¹⁴²Nd in the g7/2–d5/2–d3/2–h11/2–s1/2 shell model with a Gaussian force

¹⁴²Nd is modelled as ten protons outside an inert ¹³²Sn core, in the finite basis of the orbits 0g7/2, 1d5/2, 1d3/2, 0h11/2 and 2s1/2 at ε = 0, 1, 2.4, 2.8 and 3 MeV. They interact only through the force v exp(−r₁₂²/(0.6 b)²), for oscillator orbitals of length b, with v = −48 MeV in spin singlets and 0 MeV in triplets. Bound the ground-state energy E, the lowest of 3,705,316 levels.

Bounds are rounded outwards (lower ones down, upper ones up). Gaps come from the printed numbers, and each set of other percentages is rounded to sum to 100%, counting any unlisted rest.

Some diagonal elements of the interaction V, in MeV:
g7/2–g7/2, J = 0, 2, 4, 6: −0.99, −0.30, −0.15, −0.08
g7/2–d5/2, J = 1…6: 0, −0.04, −0.01, −0.10, −0.01, −0.34
g7/2–d3/2, J = 2…5: −0.39, −0.03, −0.13, −0.01
d5/2–d5/2, J = 0, 2, 4: −0.91, −0.26, −0.13
d5/2–d3/2, J = 1…4: 0, −0.13, 0, −0.51
d3/2–d3/2, J = 0, 2: −0.60, −0.15
Between J = 0 pairs in g7/2, d5/2, d3/2, h11/2, s1/2, V ≈ [−0.99, −0.43, −0.35, −0.98, −0.21; −0.43, −0.91, −0.74, −0.53, −0.32; −0.35, −0.74, −0.60, −0.43, −0.26; −0.98, −0.53, −0.43, −1.10, −0.26; −0.21, −0.32, −0.26, −0.26, −0.86].

Average over all determinants of (g7/2)⁸ (d5/2)². Pair counts times means of the unrounded V are 28·(−0.1727) for g7/2–g7/2, 16·(−0.1198) for g7/2–d5/2 and 1·(−0.2229) for d5/2–d5/2. With Σε = 2, this centroid gives E ≤ −4.97.

H is the sum over 45 pairs of V + (ε₁ + ε₂)/9, whose lowest eigenvalues are at least −2.479 (J = 0⁺), −0.983 (J = 2⁺), −0.633 (J = 0⁺) and −0.529 (J = 4⁺). So E ≥ 45·(−2.479) ≥ −111.56. By Yang's bound one pair state holds at most 10·24/(2·32) = 15/4 pairs, so filling the multiplets gives E ≥ (15/4)·(−2.479) + (75/4)·(−0.983) + (15/4)·(−0.633) + (75/4)·(−0.529) ≥ −40.02.

Minimizing ⟨H⟩ over two-body density matrices that obey necessary conditions gives a lower bound. Coupled to good angular momentum, the matrix has 160 entries. D, Q and G require ⟨O†O⟩ ≥ 0 for O = aa, a†a† and a†a, and T1 and T2 require ⟨O†O + OO†⟩ ≥ 0 for a†a†a† and a†a†a, in blocks labelled by the rank and parity of O. Where a row's optimum clearly violates a block not yet imposed, one is named.
conditions | blocks, largest size | E ≥ | gap | violated eigenvalue | time
D | 17, 9 | −111.54 | 5661% | G(1⁺): −3.4 | 50 ms
DQ | 34, 9 | −111.54 | 5661% | G(1⁺): −3.4 | 0.1 s
DG | 37, 14 | −7.30 | 26% | Q(0⁺): −0.36 | 0.2 s
DQG | 54, 14 | −7.20 | 21% | T2(9/2⁺): −0.025 | 0.2 s
+T1 | 81, 37 | −7.20 | 21% | T2(9/2⁺): −0.023 | 1 s
+T2 | 112, 118 | −6.99 | 9.2% | – | 20 s
From above, Hartree–Fock (0.2 s) gives −5.22 and seniority 0 (71 states, 0.3 s) gives −6.82. So −6.99 ≤ E ≤ −6.82 MeV, with the lower bound from the +T2 row, whose own certificate isn't printed. Gaps to that upper bound are shares of 1.85 MeV, the trial state's gain below the centroid, and include that state's own error.

In the trial state, the DQG certificate's squares make up its gap of 0.38 MeV (D 51%, G 45%, Q 4%). Of its 20 G blocks, these matter most. Listed, from unrounded values, are the lowest eigenvalue at the DQ optimum, the MeV lost if the block is dropped, its squares' value in the trial state, and the main transitions in its leading square.
block | eigenvalue | loss | value | transitions
(1⁺) | −3.44 | 6.1 | 0.004 | 80% h11/2→h11/2, 9% d5/2→d5/2, 5% d3/2→d5/2
(3⁺) | −3.44 | 0.83 | 0.02 | 54% h11/2→h11/2, 18% d5/2→d5/2, 14% s1/2→d5/2
(2⁻) | −2.44 | 0.43 | 0.06 | 96% h11/2→g7/2
(2⁺) | −3.21 | 0.10 | 0.03 | 29% d3/2→g7/2, 19% s1/2→d5/2, 15% d3/2→d5/2
(5⁺) | −3.44 | 0.091 | <0.001 | 87% h11/2→h11/2, 10% g7/2→g7/2
(3⁻) | −2.44 | 0.048 | 0.02 | 52% h11/2→g7/2, 40% h11/2→d5/2, 7% d5/2→h11/2
(4⁺) | −3.21 | 0.045 | 0.01 | 50% d3/2→d5/2, 20% d5/2→g7/2, 14% s1/2→g7/2
(4⁻) | −2.44 | 0.040 | 0.01 | 39% h11/2→g7/2, 33% h11/2→d3/2, 20% d3/2→h11/2

The orbits' occupations (uncertified), and the number of pairs in the fullest J = 0 state, with I the total spin:
optimum | g7/2 | d5/2 | d3/2 | h11/2 | s1/2 | pairs | ⟨I²⟩
DQ | 3.44 | 2.24 | 1.20 | 2.64 | 0.48 | 45.00 | −1384.0
DQG | 7.24 | 2.09 | 0.21 | 0.41 | 0.05 | 1.86 | 0.007
+T1 | 7.20 | 2.13 | 0.21 | 0.40 | 0.05 | 1.88 | 0.02
+T2 | 7.21 | 2.18 | 0.20 | 0.37 | 0.04 | 1.89 | 0.7
Hartree–Fock | 8.00 | 1.97 | 0.03 | 0 | 0.01 | 1.00 | 8.2
seniority 0 | 7.13 | 2.22 | 0.22 | 0.39 | 0.04 | 2.01 | 0

With ⟨H⟩ ≤ −6.82 added, the last rung proves that the lowest state has, on average, 6.44 to 7.75 nucleons in g7/2, 1.63 to 2.87 in d5/2, 0.03 to 0.53 in d3/2, 0.10 to 0.79 in h11/2 and 0.00 to 0.21 in s1/2. So g7/2 holds at least 0.25 fewer than the 8 of simple filling.